Casimir bounds for V₄ as a butterfly

All 4 sites are V⁴⁺ (s = 1/2). H = Σ J Sᵢ·Sⱼ over 5 bonds (model values, cm⁻¹):
J = 200 on 1–3, 1–4, 2–3, 2–4
J = 120 on 1–2
Bound E₀, the lowest of its 16 energies, by splitting H into solvable pieces.

Bounds are rounded outwards (lower ones down, upper ones up). Gaps come from the printed bounds.

If H is a sum of pieces, E₀ is at least the sum of their lowest eigenvalues. S(A) sums the spins on the sites A, so S(A)² = Σ s(s+1) + 2Σ Sᵢ·Sⱼ. Two such spins of sizes a and b, coupled to c (written a ⊗ b → c), have S(A)·S(B) = [c(c+1) − a(a+1) − b(b+1)]/2. Images are under the 4 symmetries generated by (3 4) and (1 2).

Minimizing each bond, E₀ ≥ −120×(1/2)×(1/2 + 1) − 4×200×(1/2)×(1/2 + 1) = −690. That would need S₁·S(2,3,4) = −3×0.75 = −2.25, below its minimum −1.25.

A star is a site with some of its neighbours. A linear program shares the couplings among stars:
  60 S₁·S(2,3,4) ≥ −60×(1/2)×(3/2 + 1) = −75; likewise S₂·S(1,3,4)
  140 S₁·S(3,4) ≥ −140×(1/2)×(1 + 1) = −140; likewise S₂·S(3,4)
Pairs in several pieces get their full J: 2×60 = 120 on 1–2; 140 + 60 = 200 on 1–3 (and pairs equivalent by symmetry). So E₀ ≥ −2×75 − 2×140 = −430. No weights do better: ⟨Sᵢ·Sⱼ⟩ = −0.25 on 1–2; −0.5 on 1–3, 1–4, 2–3, 2–4 obeys all such inequalities at this energy. But it makes S(1,2,3)² = 2.25 + 2×(−0.25 − 2×0.5) = −0.25, below its minimum 0.75.

Adding triangles:
  140 S₁·S(3,4) ≥ −140×(1/2)×(1 + 1) = −140; likewise S₂·S(3,4)
  30 S(1,2,3)² ≥ 30×(1/2)×(3/2) = 22.5; likewise S(1,2,4)²
Pairs in several pieces get their full J: 2×60 = 120 on 1–2; 140 + 60 = 200 on 1–3 (and pairs equivalent by symmetry). Subtract the squares' s(s+1) terms, 180×0.75 = 135. So E₀ ≥ −2×140 + 2×22.5 − 135 = −370.

Any state's mean energy bounds E₀ from above. A collinear state with 3, 4 down frustrates 1–2 and gives −4×50 + 30 = −170. In a coupled state Sᵢ acts as gᵢS(A) (projection theorem), with g = 1 at first. Joining A to B adds the energy K times the product S(A)·S(B), where K = Σ J gᵢgⱼ over the bonds between them:
  Align S(1,2) to 1: g = 1/2, inner bonds 120×0.25 = 30.
  Align S(3,4) to 1: g = 1/2.
  S(1,2) with S(3,4), 1 ⊗ 1 → 0: product (0 − 2 − 2)/2 = −2, K = 4×200×(1/2)×(1/2) = 200, energy −400.
So E₀ ≤ 30 − 400 = −370, with S = 0.

method | certified E₀ | relative gap to −370.00
5 bonds | ≥ −690.00 | 86%
+ 10 stars | ≥ −430.00 | 16%
+ 2 triangles | ≥ −370.00 | 0
SDP, ⟨O†O⟩ ≥ 0 for O linear in the spins (3 moments, <0.1 s) | ≥ −510.01 | 38%
SDP, O quadratic (5 moments, <0.1 s) | ≥ −370.001 | <0.001%
collinear | ≤ −170.00 | 54%
coupled | ≤ −370.00 | 0

The bounds meet: E₀ = −370 cm⁻¹ exactly, and the coupled state minimizes every piece of the last split at once.